Bounds from closed walks for the mass-imbalanced Hubbard model on the honeycomb lattice at n = 1

Spin-½ electrons move on an infinite two-dimensional lattice with sites A and B in each cell. Each cell's bonds, with the far end's cell offset in brackets, are A–B, B–A(1,0), B–A(0,1). Each site has three bonds.

  H = Σ_bonds [−t↑ T↑_ij − t↓ T↓_ij] + Σ_sites U d_i,

with T↑_ij = c†_i↑ c_j↑ + h.c., T↓_ij = c†_i↓ c_j↓ + h.c., n_i = n_i↑ + n_i↓ and d_i = n_i↑ n_i↓. Here t↑ = 1, t↓ = 0.2 and U = 8. There is n = 1 electron per site, with any magnetization, and e is the ground-state energy per site. What do closed walks prove about e and ⟨d⟩?

Bounds are rounded outwards (lower ones down, upper ones up). Gaps come from the printed bounds, as does the percentage after “at least”, which is rounded down.

The Langer–Mattis bound. The lattice is bipartite, with A on one side and B on the other, so averaging over particle–hole conjugation makes every ⟨n_iσ⟩ = ½. Then b_iσ = (2n_i,−σ − 1)c_iσ has {b, b†} = 1 and ⟨{c, b†}⟩ = 0, so c and b obey Pauli's principle as two orbitals would. Since d = (c†b + b†c)/4 + n_σ/2, H is quadratic in them apart from U/4 per site, and a level ε of the spin-up hopping matrix gives the block [[ε, 5/3], [5/3, 0]] for spin up and 0.2 times that for spin down, with U shared in the ratio of the hoppings. Filling the negative levels gives
  e ≥ 2 − avg √(0.36ε² + 4),
where avg is the mean over that matrix's spectrum. Freezing the down spins on either sublattice, with equal probability, puts the up spins in a staggered potential ±4, so
  e ≤ 2 − avg √(0.25ε² + 4).

At wave vector k the levels solve ε² − 3 − 2 cos k₁ − 2 cos k₂ − 2 cos(k₁ − k₂) = 0. Let w count the walks of j steps to each site. Then Σw², averaged over the start, is M_2j = avg ε^2j.
  From A (and likewise B), by j:
    1: 1 on B(−1,0), B(0,−1), B. Σw² = 3.
    2: 3 on A; 1 on A(−1,0), A(−1,1), A(0,−1), A(0,1), A(1,−1), A(1,0). Σw² = 15.
    3: 5 on B(−1,0), B(0,−1), B; 2 on B(−1,−1), B(−1,1), B(1,−1); 1 on B(−2,0), B(−2,1), B(0,−2), B(0,1), B(1,−2), B(1,0). Σw² = 93.
    4: 15 on A; 8 on A(−1,0), A(−1,1), A(0,−1), A(0,1), A(1,−1), A(1,0); 2 on A(−2,1), A(−1,−1), A(−1,2), A(1,−2), A(1,1), A(2,−1); 1 on A(−2,0), A(−2,2), A(0,−2), A(0,2), A(2,−2), A(2,0). Σw² = 639.
    5: 31 on 3 sites; 18 on 3 sites; 11 on 6 sites; 3 on 6 sites; 2 on 3 sites; 1 on 6 sites. Σw² = 4653.
    6: 93 on A; 60 on 6 sites; 24 on 6 sites; 15 on 6 sites; 3 on 12 sites; 1 on 6 sites. Σw² = 35169.
So M_2 = 3, M_4 = 15, M_6 = 93, M_8 = 639, M_10 = 4653 and M_12 = 35169.

In x = ε², the square root has negative even derivatives and positive odd ones. So Gauss's quadrature overestimates its mean, and Radau's, with an extra node at x = 0, underestimates it.
  One Gauss node, at M_2: e ≥ 2 − √(0.36 × 3 + 4) ≥ −0.2539.
  One Radau node, at M_4/M_2 = 5 with weight M_2²/M_4 = 0.6: 2 − (0.4) × 2 − (0.6)√(0.25 × 5 + 4) gives e ≤ −0.1747.
More nodes are zeros of the orthogonal polynomials P_(j+1) = εP_j − a_j P_(j−1), with a_j = 3, 2, 3, 5/3, 44/15, 393/220. Each sum is of weight × square root, and its bound is certified from unrounded values.
  Gauss, to M_6: x² − 8x + 9 = 0 at 1.35425 and 6.64575; 0.68898 × 2.11838 + 0.31102 × 2.52833 ≈ 2.24588, so e ≥ −0.2459.
  Radau, to M_8: 3x² − 29x + 52 = 0 at 2.37818 and 7.28849; 0.19231 × 2.00000 + 0.58792 × 2.14349 + 0.21977 × 2.41291 ≈ 2.17511, so e ≤ −0.1751.
  Gauss, to M_10: 5x³ − 63x² + 204x − 132 = 0 at 0.85976, 3.93308 and 7.80715; 0.49109 × 2.07594 + 0.36018 × 2.32721 + 0.14873 × 2.60971 ≈ 2.24583, so e ≥ −0.2459.
  Radau, to M_12: 44x³ − 633x² + 2555x − 2524 = 0 at 1.46616, 4.84523 and 8.07498; 0.10381 × 2.00000 + 0.50615 × 2.08963 + 0.27609 × 2.28283 + 0.11395 × 2.45331 ≈ 2.17511, so e ≤ −0.1751.
Walks of 16, 24 or 32 steps give −0.2459 ≤ e ≤ −0.1751, in <0.1 s. By Radau's rule the lower formula is at most −0.2458.

Anderson's bound instead spreads one cell of H − μN over equivalent terms of an operator h on the sites A01 B01 A02 B10 A11 B11, numbered from 1, and takes its lowest level over all particle numbers. Sites are named by position, so B10 is site B of cell (1,0). The best weights, at μ = 4.03, round to
  h = −0.4(T↓_12 + T↓_23 + T↓_45 + T↓_56)/4 − 0.2 T↓_25 − 1.95(T↑_12 + T↑_23 + T↑_45 + T↑_56)/4 − 1.05 T↑_25 + 0.66(d_1 + d_3 + d_4 + d_6)/4 + 15.34(d_2 + d_5)/2 − 0.37(n_1 + n_3 + n_4 + n_6)/4 − 7.69(n_2 + n_5)/2.
With 0, 1, 2, … electrons the lowest levels are about 0.00, −4.99, −8.01, −8.22, −8.33, −8.41, −8.484, −8.43, −8.37, −8.28, −8.09, −5.09, −0.12. The proved minimum gives e ≥ [−8.4842 + 4.03 × 2]/2 = −0.2121.
Below, U varies, and the best bounds' gap is relative to |upper bound|. The upper bound is the better of the frozen state and a staggered Fermi sea.
U | Langer–Mattis | cluster | upper bound | gap
2 | −0.5914 | −0.6389 | −0.4667 | 27%
4 | −0.4121 | −0.4049 | −0.3040 | 33%
8 | −0.2459 | −0.2121 | −0.1751 | 21%
16 | −0.1315 | −0.1057 | −0.0920 | 15%
32 | −0.0671 | −0.0524 | −0.0466 | 12%
The cluster is better at U = 4, 8, 16 and 32. At large U the two formulas tend to −2.16/|U| and −1.5/|U|.

At U = 8, a Hartree–Fock state (local spins up to 0.48, hardly any net spin, densities that differ by up to 0.07 on equivalent sites) improves the upper bound to −0.1831, so at least 11% of the gap between the two 32-step bounds lies on the upper side. Thus −0.2121 ≤ e ≤ −0.1831. The lower bound comes from the cluster, as worked above. Since e is concave in U with slope ⟨d⟩, the chord to U = 16 gives ⟨d⟩ ≥ (−0.1057 + 0.1831)/8 ≥ 0.009, and that to U = 4 gives ⟨d⟩ ≤ (−0.1831 + 0.4049)/4 ≤ 0.056. Uncertified, the lower formula's slope is 0.026, and the best trial state has 0.020.